3-state Potts model on the strained honeycomb lattice, with J₁, J₂, J₃ and J₄

The infinite strained honeycomb lattice has sites (0,0), (0,2), repeated with periods (1,3) and (−1,3), with metric R² = 4x² + y². Each site has one of 3 colours s, and H = Σ J δ(sᵢ, sⱼ), counting each pair once, with couplings labelled by symmetry class.

class | R² | example | pairs per site
1 | 4 | (0,0) to (0,2) | 1/2
2 | 5 | (1,−1) to (0,0) | 1
3 | 13 | (0,0) to (1,3) | 2
4 | 16 | (0,0) to (2,0) | 1

Bound the ground-state energy per site, E₀, for (J₁, J₂, J₃, J₄) = (−6, −5, 3, 3), (−3, −3, 1, 1) and (4, −3, −1, 1).

With spatial averages P = ⟨δ(sᵢ, sⱼ)⟩, the energy per site is E = (1/2)J₁P₁ + J₂P₂ + 2J₃P₃ + J₄P₄. An inequality that holds in every state of a small cluster can be averaged over all the cluster's symmetry images. That makes it a linear constraint on these moments in any configuration, periodic or not. Below, a, b, c, … are the values on a cluster's sites, in order, and brackets give the classes of their pairs. Each step adds a constraint that the last optimum violates, and minimizes E again. The steps were picked from a wider search, with the final certificate known.

For (−6, −5, 3, 3), E = −3P₁ − 5P₂ + 6P₃ + 3P₄. Term by term, E ≥ −8 at the moments (P₁, P₂, P₃, P₄) = (1, 1, 0, 0).
On the triangle a (1,−1), b (0,0), c (0,2) [bc in class 1; ab in 2; ac in 3], weights 1, −1, 1 give ⟨Σ N²⟩ = 3 − 2P₁ − 2P₂ + 2P₃ ≥ 1, or L₁ = 1 − P₁ − P₂ + P₃ ≥ 0. Here N is the total weight of the sites of one colour, and 3 integers with a given sum have the least Σ N² when as equal as possible. It was −1 at the last optimum; now linear programming gives E ≥ −5 at (0, 1, 0, 0).
On the triangle a (1,−1), b (0,0), c (2,0) [ab, ac in 2; bc in 4], weights −1, 1, 1 give ⟨Σ N²⟩ = 3 − 4P₂ + 2P₄ ≥ 1, or L₂ = 1 − 2P₂ + P₄ ≥ 0. It was −1; now E ≥ −4 at (1/2, 1/2, 0, 0).
On a (−1,−1), b (1,−1), c (0,0), d (0,2) [cd in 1; ac, bc in 2; ad, bd in 3; ab in 4], weights 1, 1, −1, 1 give ⟨Σ N²⟩ = 4 − 2P₁ − 4P₂ + 4P₃ + 2P₄ ≥ 1+1, or L₃ = 1 − P₁ − 2P₂ + 2P₃ + P₄ ≥ 0. It was −1/2; now E ≥ −3 at (1, 0, 0, 0).
The certificate is E + 3 = L₁ + 2L₃ + P₃ + P₄, in which no term is negative. From above, a search of periodic cells suggests colour 1 where x ≡ 0 mod 3; colour 2 for 2; otherwise colour 3 (6-site cell). Per cell 3 of 3, 0 of 6, 0 of 12 and 0 of 6 pairs are alike, which matches the optimum, so E₀ = −3.
Relative to the ordering energy (a uniformly random configuration’s energy minus this one’s), 1/3 + 3 = 10/3, the gap went 150%, 60%, 30%, 0, and dropping one constraint reopens it to 30% (L₃). Dropping just L₁ costs nothing. For general couplings the multipliers are J₂ − J₁ on L₁, (J₁ − 2J₂)/2 on L₃, J₂ + 2J₃ on P₃ and (2J₂ + 2J₄ − J₁)/2 on P₄. Varying J₃ alone, the proof holds for J₃ ≥ 5/2. Below 5/2 the structure is beaten by colour 1 where 3x − y ≡ 0, 10 mod 12; otherwise colour 2 (4-site cell), with moments (1, 1/2, 1/2, 0).

For (−3, −3, 1, 1), E = −(3/2)P₁ − 3P₂ + 2P₃ + P₄. With L₁ to L₃, E ≥ −2 at (1, 1/2, 1/2, 0).
The certificate is E + 2 = L₁ + (1/2)L₂ + (1/2)L₃. Take colour 1 where y ≡ 0, 5 mod 6; otherwise colour 2 (4-site cell). Per cell 0 of 2, 4 of 4, 0 of 8 and 4 of 4 pairs are alike, and the moments are (0, 1, 0, 1), so E₀ = −2.
Relative to the ordering energy, −1/2 + 2 = 3/2, dropping one constraint reopens the gap to 33% (L₁), 33% (L₂) or 17% (L₃). The simpler choice of colour 1 everywhere has moments (1, 1, 1, 1), so the certificate's nonzero term is L₃ = 1, and it lies (1/2)·1 = 1/2 above the lower bound.

For (4, −3, −1, 1), E = 2P₁ − 3P₂ − 2P₃ + P₄. With L₁ to L₃, E ≥ −4 at (0, 1, 1, 1).
On the sites of L₁, weights −1, 1, 1 give ⟨Σ N²⟩ = 3 + 2P₁ − 2P₂ − 2P₃ ≥ 1, or L₄ = 1 + P₁ − P₂ − P₃ ≥ 0. It was −1; now E ≥ −5/2 at (0, 1/2, 1/2, 0).
The certificate is E + 5/2 = (1/2)L₂ + 2L₄ + (1/2)P₄. Take colour 1 where x + y ≡ 0 mod 4; otherwise colour 2 (4-site cell). Per cell 0 of 2, 2 of 4, 4 of 8 and 0 of 4 pairs are alike, which matches the optimum, so E₀ = −5/2.
Relative to the ordering energy, −2/3 + 5/2 = 11/6, the gap went 82%, 0, and dropping one constraint reopens it to 27% (L₂) or 82% (L₄). For general couplings the multipliers are (2J₃ − J₂)/2 on L₂, −2J₃ on L₄, (J₁ + 4J₃)/2 on P₁ and (J₂ − 2J₃ + 2J₄)/2 on P₄. Varying J₃ alone, the proof holds for −1 ≤ J₃ ≤ −1/2. Above −1/2 the structure is beaten by colour 1 where y ≡ 0, 5 mod 6; otherwise colour 2 (4-site cell), with moments (0, 1, 0, 1).

The searches whose results were kept took under 0.01 s, with candidate clusters and inequalities already listed.